Stacking of close-packed layers, with V₂, V₃, V₄, V₅ and V₆

An infinite stack of close-packed layers has each layer in position A, B or C, unlike the one below. Let δₖ be 1 if layers i − k and i have the same position, and 0 otherwise. The energy is the sum over i of w = V₂δ₂ + V₃δ₃ + V₄δ₄ + V₅δ₅ + V₆δ₆. Bound the least energy per layer, E₀, over all sequences, for (V₂, V₃, V₄, V₅, V₆) = (2, −2, −2, 1, 2), (−1, 3, 2, −1, −1) and (7, −4, −6, 5, 5).

Call a layer h if its two neighbours have the same position, and c otherwise. Then δ₂ = 1 after h, δ₃ = 1 after cc, δ₄ = 1 after chc, hch or hhh, δ₅ = 1 after ccch, cchh, chhc, hccc or hhcc and δ₆ = 1 after ccccc, cchcc, chcch, chchh, chhhc, hcchc, hchch, hchhh, hhchc, hhhch or hhhhh. A sequence is a walk v → v′ on 16 states, the last four symbols, and w(x) is the cost of appending x. For any function u, u(v′) − u(v) telescopes, so E₀ ≥ min [w + u(v′) − u(v)] over all steps. Any cycle's mean cost is an upper bound, and the best u reaches the minimum mean cycle.

For (2, −2, −2, 1, 2), no step is cheaper than appending c to ccch, so E₀ ≥ −2.

v | w(c) | w(h)
cccc | 0 | 3
ccch | −2 | 3
cchc | 0 | 0
cchh | 1 | 0
chcc | −1 | 4
chch | −2 | 4
chhc | −1 | 0
chhh | 2 | 0
hccc | −2 | 3
hcch | 0 | 3
hchc | −2 | 2
hchh | 1 | 2
hhcc | −1 | 2
hhch | 0 | 2
hhhc | −1 | 2
hhhh | 0 | 2

Write the state as abde, with c = +1 and h = −1. A linear program finds the best polynomial u of each degree.
Karp's algorithm finds the cycle (cccchch) = 7H, which gives E₀ ≤ −6/7. Gaps are relative to the full range of the energy per layer, from the minimum to the maximum mean cycle, 20/7.
Degree 1, 4 coefficients: u = (a + b + d + 2e)/3 gives E₀ ≥ −4/3, a gap of 17%.
Degree 2, 10 coefficients: u = (6a + 7b + 28d + 43e + 10ad + 11be)/28 gives E₀ ≥ −6/7. Then no excess Δ = w + u(v′) − u(v) + 6/7 is negative:

v | u | Δ(c) | Δ(h)
cccc | 15/4 | 6/7 | 0
ccch | −3/28 | 0 | 8/7
cchc | 29/28 | 16/7 | 0
cchh | −79/28 | 31/7 | 8/7
chcc | 69/28 | 0 | 8/7
chch | 5/28 | 0 | 15/7
chhc | −1/4 | 10/7 | 1/7
chhh | −71/28 | 38/7 | 8/7
hccc | 73/28 | 0 | 8/7
hcch | −5/4 | 22/7 | 16/7
hchc | 37/28 | 0 | 12/7
hchh | −71/28 | 29/7 | 20/7
hhcc | 37/28 | 8/7 | 2/7
hhch | −27/28 | 22/7 | 9/7
hhhc | 1/28 | 8/7 | 13/7
hhhh | −9/4 | 22/7 | 20/7

Δ vanishes along chch → hchc → chcc → hccc → cccc → ccch → cchc → chch, which repeats (cccchch), the polytype 7H with layers ABCABCB, so E₀ = (2V₂ + 3V₃ + 3V₄ + 2V₅)/7 = −6/7. No other cycle ties. A cheapest fault, …(cccchch) ccccchch (cccchch)…, pays 6/7 on cccc → cccc. Now vary V₅ alone. As E₀ is concave, certificates at the crossings and limits (not shown) prove the whole table.

a ground state | E₀ | range
(ccchh) = 5H | V₅ | V₅ ≤ −2
(cccchh) = 18R | (5V₅ − 2)/6 | −2 ≤ V₅ ≤ −34/23
(cccchch) = 7H | (2V₅ − 8)/7 | −34/23 ≤ V₅ ≤ 4
(c) = 3C | 0 | V₅ ≥ 4

For (−1, 3, 2, −1, −1), no step is cheaper than appending h to cccc, so E₀ ≥ −1 − 1 = −2.

v | w(c) | w(h)
cccc | 2 | −2
ccch | 2 | −2
cchc | 2 | 1
cchh | −1 | 1
chcc | 2 | −2
chch | 2 | −2
chhc | 2 | 1
chhh | −1 | 1
hccc | 3 | −2
hcch | 1 | −2
hchc | 3 | 0
hchh | −1 | 0
hhcc | 2 | −1
hhch | 1 | −1
hhhc | 2 | 0
hhhh | 0 | 0

Karp's algorithm finds the cycle (cchh) = 12R, which gives E₀ ≤ −1/2. Gaps are relative to the full range, 5/2.
Degree 1, 4 coefficients: u = (−4d − e)/4 gives E₀ ≥ −3/2, a gap of 40%.
Degree 2, 10 coefficients: u = (4ae − 9a − 24b − 53d − 26e − 13ad − 15bd − 17be − 23de)/44 gives E₀ ≥ −6/11, a gap of 1.8%.
Degree 3, 14 coefficients: u = (ae − 3a − 8b − 19d − 9e − 5ad − 6bd − 6be − 9de − ade)/16 gives E₀ ≥ −1/2. Then no excess Δ = w + u(v′) − u(v) + 1/2 is negative:

v | u | Δ(c) | Δ(h)
cccc | −65/16 | 5/2 | 3/2
ccch | −17/16 | 9/2 | 1
cchc | 15/16 | 0 | 1/2
cchh | 23/16 | 0 | 1
chcc | −25/16 | 1 | 0
chch | −1/16 | 3 | 0
chhc | 31/16 | 0 | 1/2
chhh | 15/16 | 0 | 3/2
hccc | −49/16 | 5/2 | 1/2
hcch | −1/16 | 5/2 | 0
hchc | 7/16 | 3/2 | 0
hchh | 23/16 | 0 | 0
hhcc | −9/16 | 0 | 0
hhch | 15/16 | 1 | 0
hhhc | 23/16 | 1/2 | 0
hhhh | 15/16 | 1 | 1/2

Δ vanishes along cchh → chhc → hhcc → hcch → cchh, which repeats (cchh), the polytype 12R with layers ABCACABCBCAB, so E₀ = (2V₂ + V₃ + 3V₅)/4 = −1/2. The only other such cycle, (chhh) = 8H, shares no state with it, so there is no residual entropy. Now vary V₃ alone.

a ground state | E₀ | range
(c) = 3C | V₃ − 1 | V₃ ≤ −2/3
(ccchh) = 5H | (2V₃ − 7)/5 | −2/3 ≤ V₃ ≤ 1
(cchh) = 12R | (V₃ − 5)/4 | 1 ≤ V₃ ≤ 3
(chhh) = 8H | −1/2 | V₃ ≥ 3

For (7, −4, −6, 5, 5), no step is cheaper than appending c to ccch, so E₀ ≥ −6.

v | w(c) | w(h)
cccc | 1 | 12
ccch | −6 | 12
cchc | 1 | 1
cchh | 5 | 1
chcc | 1 | 12
chch | −6 | 12
chhc | 1 | 1
chhh | 5 | 1
hccc | −4 | 12
hcch | −1 | 12
hchc | −4 | 6
hchh | 5 | 6
hhcc | 1 | 7
hhch | −1 | 7
hhhc | 1 | 6
hhhh | 0 | 6

Karp's algorithm finds the cycle (cccchch) = 7H, which gives E₀ ≤ −6/7. Gaps are relative to the full range, 199/28.
Degree 1, 4 coefficients: u = (a + b + d + 4e)/2 gives E₀ ≥ −3, a gap of 30%.
Degree 2, 10 coefficients: u = (63d + 100e + 45ad + 48ae + 32be − 49a − 14b)/28 gives E₀ ≥ −6/7. Then no excess Δ = w + u(v′) − u(v) + 6/7 is negative:

v | u | Δ(c) | Δ(h)
cccc | 225/28 | 13/7 | 0
ccch | −135/28 | 0 | 36/7
cchc | 9/28 | 58/7 | 0
cchh | −351/28 | 122/7 | 36/7
chcc | 27/4 | 0 | 5
chch | −43/28 | 0 | 12
chhc | −27/28 | 45/7 | 5
chhh | −37/4 | 122/7 | 12
hccc | 137/28 | 0 | 22/7
hcch | −31/28 | 9/7 | 10/7
hchc | 101/28 | 0 | 12/7
hchh | −67/28 | 51/7 | 0
hhcc | 101/28 | 22/7 | 22/7
hhch | 61/28 | 9/7 | 23/7
hhhc | 65/28 | 22/7 | 47/7
hhhh | 25/28 | 16/7 | 48/7

Δ vanishes along chch → hchc → chcc → hccc → cccc → ccch → cchc → chch, which repeats (cccchch), the polytype 7H with layers ABCABCB, so E₀ = (2V₂ + 3V₃ + 3V₄ + 2V₅)/7 = −6/7. No other cycle ties. A cheapest fault, …(cccchch) ch (cccchch)…, pays 12/7 on hchc → chch. Now vary V₆ alone.

a ground state | E₀ | range
(c) = 3C | V₆ − 4 | V₆ ≤ 3
(ch) = 4H | (V₆ − 5)/2 | 3 ≤ V₆ ≤ 23/7
(cccchch) = 7H | −6/7 | V₆ ≥ 23/7